A donor in a parabolic well and a perpendicular magnetic field

The confinement has ω_z = 2, and B = 0.2 lies along z. In effective atomic units and without spin, H = ½(p + A)² + 2z² − 1/r, with A = (−0.1y, 0.1x, 0). Enclose E, the lowest level with L_z = m = 0 and even parity under z → −z, in the 3D continuum.

Bounds, including intermediate ones, are rounded outwards (lower ones down, upper ones up). Gaps and percentages come from the printed numbers.

In this sector H = H₀ − 1/r with H₀ = ½p² + 0.005ρ² + 2z², where ρ² = x² + y². Its transverse frequency is 0.1. Its spectrum in the sector starts at E₀ = 0.1 + 0.5·2 = 1.1.

Dropping the harmonic terms leaves the Coulomb level n = 1, so E ≥ −1/2. By the diamagnetic inequality, 0.35(p + A)² − 1/r ≥ −0.5/0.7. The rest of H is at least 0.5777, so E ≥ −0.1366. Giving 0.35p² to the attraction puts its level n = 1 at −0.5/0.7. Then H₀ − 0.35p² starts at 1.1·√0.3 ≥ 0.6024. Together, E ≥ −0.1119. From above, the trial function e^(−λr) with nℓ = 1s has ⟨H⟩ = 0.5λ² − λ + 2.01/λ², and λ = 1.8 gives E ≤ 0.4404.

To prove E ≥ ε, show that H − ε has no negative eigenvalue. For a share t of the kinetic energy, write H − ε = [t(p² + λ²)/2 − 1/r] + W. The bracket is diagonal in the Sturmians, which are Coulomb functions with the common exponent λ and ⟨1/r⟩ = 1. Its entries are tλn − 1, with n = radial nodes + ℓ + 1, so only the first few are negative. If W ≥ 0, then W ≥ WP(PWP)⁻¹PW for any projector P (Aronszajn), and with P on a few Sturmians that leaves a finite matrix. For one function φ, with w = ⟨s, Wφ⟩ on each Sturmian s, the determinant changes sign, so that one negative eigenvalue is lifted, if ⟨φ, Wφ⟩ + Σw²/(tλn − 1) < 0. Sturmians left out of a table have w = 0.

Take t = 0.35, λ = 2.2 and ε = 0.03. Then H₀ − 0.175p² starts at 1.1·√0.65 ≥ 0.88684. That is at least ε + tλ²/2 = 0.877, so W ≥ 0. For the single Sturmian φ with nℓ = 1s,
  Wφ = [1.43/r − 2.45 + 0.005ρ² + 2z²]φ.
The table has each operator's element between s and φ at λ = 1. By scaling, w is their sum with the weights −2.45/2.2 ≈ −1.1136, 0.005/2.2³ ≈ 4.6957e-4 and 2/2.2³ ≈ 0.18783, plus 1.43 for s = φ.
s (nℓ) | overlap | ρ² | z² | w | tλn − 1 | w²/(tλn − 1)
1s | 1 | 2 | 1 | 0.5052 | −0.23 | −1.110
2s | −√2/2 | −3√2 | −3√2/2 | 0.3870 | 0.54 | 0.2774
3s | 0 | 2√3 | √3 | 0.3270 | 1.31 | 0.08163
3d | 0 | −√6 | √6 | 0.4589 | 1.31 | 0.1608
4s | 0 | −1 | −1/2 | −0.09438 | 2.08 | 0.0043
4d | 0 | 1 | −1 | −0.1874 | 2.08 | 0.01688
The last column and ⟨φ, Wφ⟩ = 0.5052 add up to −0.064 < 0. That lifts the bracket's only negative entry, so E ≥ 0.03.

A mixture φ = Σ c·s does better, at t = 0.26, λ = 2.5 and ε = 0.114. Then H₀ − 0.13p² starts at 1.1·√0.74 ≥ 0.94625. That covers ε + tλ²/2 = 0.9265. With ⟨X⟩ for ⟨s, Xφ⟩ at λ = 2.5,
  w = ⟨s, Wφ⟩ = 1.85·n·c − 3.239⟨1⟩ + 0.005⟨ρ²⟩ + 2⟨z²⟩.
s (nℓ) | c | ⟨1⟩ | ⟨ρ²⟩ | ⟨z²⟩ | w | tλn − 1 | w²/(tλn − 1)
1s | 10 | 4.8485 | 2.2514 | 0.89053 | 4.588 | −0.35 | −60.14
2s | −3 | −5.228 | −5.958 | −2.147 | 1.510 | 0.3 | 7.600
3s | 0 | 1.4697 | 6.8845 | 2.0846 | −0.5567 | 0.95 | 0.33
3d | −1 | −1.2000 | −4.5104 | 1.8224 | 1.959 | 0.95 | 4.040
4s | 0 | 0 | −3.868 | −0.7580 | −1.535 | 1.6 | 1.473
4d | 0 | 0.4899 | 3.837 | −0.5447 | −2.657 | 1.6 | 4.412
5s | 0 | 0 | 0.9577 | −0.04696 | −0.08913 | 2.25 | 0.0035
5d | 0 | 0 | −1.346 | −0.4138 | −0.8343 | 2.25 | 0.31
5g | 0 | 0 | 1.124 | −1.124 | −2.242 | 2.25 | 2.234
6s | 0 | 0 | −0.06400 | 0.06400 | 0.1277 | 2.9 | 0.0056
6d | 0 | 0 | 0.17105 | 0.18815 | 0.3772 | 2.9 | 0.049
6g | 0 | 0 | −0.3555 | 0.3555 | 0.7092 | 2.9 | 0.17
Here Σ cw = 39.39 and the last column sums to −39.51. Their total is negative, so E ≥ 0.114.

Now P takes all Sturmians with n ≤ N. The upper bound is Rayleigh–Ritz's in the same shells, with its own λ, and both are checked in interval arithmetic.
N | functions | λ | t | lower | upper | gap/binding | seconds, given λ
1 | 1 | 2.1 | 0.37 | 0.05 | 0.45 | 0.42 | 0.007
2 | 2 | 3 | 0.203 | 0.060 | 0.36 | 0.32 | 0.009
3 | 4 | 2.4 | 0.28 | 0.126 | 0.197 | 0.075 | 0.008
5 | 9 | 3 | 0.187 | 0.147 | 0.1651 | 0.019 | 0.01
7 | 16 | 3 | 0.185 | 0.1565 | 0.1599 | 0.0036 | 0.01
10 | 30 | 3 | 0.185 | 0.15802 | 0.15857 | 5.8e-4 | 0.01
14 | 56 | 3 | 0.1854 | 0.158266 | 0.158304 | 4.0e-5 | 0.02
20 | 110 | 4 | 0.1099 | 0.15828800 | 0.15828882 | 8.7e-7 | 0.05
The binding energy obeys 0.94171118 ≤ E₀ − E ≤ 0.94171200, and relative gaps use its lower end. The earlier lower bounds fall short of the best upper one by 70% (free atom), 31% (diamagnetic inequality), 29% (shared kinetic energy), 14% (one-function projection) and 4.7% (mixture).

Perturbation theory from −1/2 adds 2.01 at first order, and −14.48 (ℓ = 0) and −13.27 (ℓ = 2) at second order. Its total, −26.2, is below the best lower bound by 2800% of the binding energy.

Keeping only the lowest angular momenta, at N = 14 and the same λ, with t searched afresh:
max ℓ | its weight in ψ at N = 20 (uncertified) | lower | upper
0 | 0.9293 | 0.083 | 0.34
2 | 0.0631 | 0.145 | 0.186
4 | 0.0065 | 0.1553 | 0.1637
6 | 8.7e-4 | 0.15753 | 0.1595
8 | 1.4e-4 | 0.15809 | 0.15855

The best Ritz function's moments (uncertified), with the first trial's in brackets, are ⟨1/r⟩ ≈ 1.39 (1.80), ⟨ρ²⟩ ≈ 1.21 (0.617) and ⟨z²⟩ ≈ 0.210 (0.309).

Other levels, bounded the same way:
sector | level | lower | upper | level − E ≥ | ≤
m = 0, odd in z | 1 | 2.48168 | 2.48169 | 2.32339 | 2.32341
m = −1, even in z | 1 | 0.74760 | 0.74761 | 0.58931 | 0.58933
m = −1, odd in z | 1 | 2.77641 | 2.77642 | 2.61812 | 2.61814

Varying a factor on the confining frequencies:
factor | E₀ | binding at least | at most
0.3 | 0.4 | 0.77384 | 0.77385
0.7 | 0.8 | 0.88672 | 0.88682
1 | 1.1 | 0.94171 | 0.94172
1.4 | 1.5 | 0.99669 | 0.99671